Onsager's bound for 66 ions in a round harmonic trap

66 classical point ions move in three dimensions: 12 of kind A (charge q = 1, stiffness s = 1), 10 of kind B (charge q = 1, stiffness s = 2), 40 of kind C (charge q = 2, stiffness s = 3) and 4 of kind D (charge q = 1, stiffness s = 6). A pair at distance r has the energy qq′/r, and the trap gives each particle qsρ²/2, where ρ is its distance from the centre. Enclose the lowest energy E₀.

Bounds are rounded outwards (lower ones down, upper ones up). Percentage gaps come from the printed bounds.

Onsager's idea is to smear each charge over a ball of radius a. By Newton's theorem that can only lower the repulsions, and it adds the self-energy 3q²/(5a). The result is a charged fluid, whose energy is convex in its density, so it can't lie below the fluid's equilibrium.

The fluid. A layer that encloses the charge y balances at ρ³ = y/s, and adds (3/2)(sy²)^(1/3) per unit charge, whose integral is 0.9(sy⁵)^(1/3). Stiffer kinds lie inside, with empty gaps between them.
kind | y | ρ | energy
D | 0 to 4 | 0 to 0.874 | 16.48
C | 4 to 84 | 1.101 to 3.037 | 2078.21
B | 84 to 94 | 3.476 to 3.609 | 376.68
A | 94 to 106 | 4.547 to 4.733 | 387.75
The total is 2859.12.

Smearing also raises a particle's trap energy by (3/10)qsa². The two costs are least at a³ = q/s, when the ball has the fluid's density, and then total 0.9q²/a. The table uses the unrounded a.
kind | a | cost each | cost in all
A | 1 | 0.9 | 10.80
B | 0.7937 | 1.13393 | 11.34
C | 0.8736 | 4.12097 | 164.84
D | 0.5503 | 1.63541 | 6.54
Subtracting 193.52 gives E₀ ≥ 2665.6.

The best of 300 numerical descents gives 2665.6 ≤ E₀ ≤ 2680.2. Its particles lie at these ρ:
kind | fluid | crystal | 2a | median distance to the nearest particle of any kind
A | 4.55–4.73 | 12 at 4.57–4.58 | 2.00 | 2.37
B | 3.48–3.61 | 10 at 3.43–3.49 | 1.59 | 1.63
C | 1.10–3.04 | 6 at 1.36–1.53, 34 at 2.03–2.55 | 1.75 | 1.40
D | 0.00–0.87 | 4 at 0.56–0.63 | 1.10 | 0.89

Overlapping balls account for 3.4% of the gap (uncertified, from unrounded values): 7 BC pairs within 1.67, the closest at 1.45 (under 0.1%); 115 CC pairs within 1.75, the closest at 1.36 (3.2%); 12 CD pairs within 1.42, the closest at 1.18 (0.1%) and 6 DD pairs within 1.10, the closest at 0.89 (0.1%). The rest is the smeared crystal's energy above the fluid's. Relative to the correlation energy, 178.9, by which the crystal undercuts the 2859.12 of the fluid, the gap is 8.2%. Other shapes, each at its best size, do no better:
smearing | lower bound | gap
hollow spheres | 2655.9 | 14%
Gaussian clouds | 2659.0 | 12%
balls of one radius, 0.857 | 2663.6 | 9.3%

By the virial theorem the trap holds a third of E₀, so in any ground state its energy is between 888.5 and 893.4.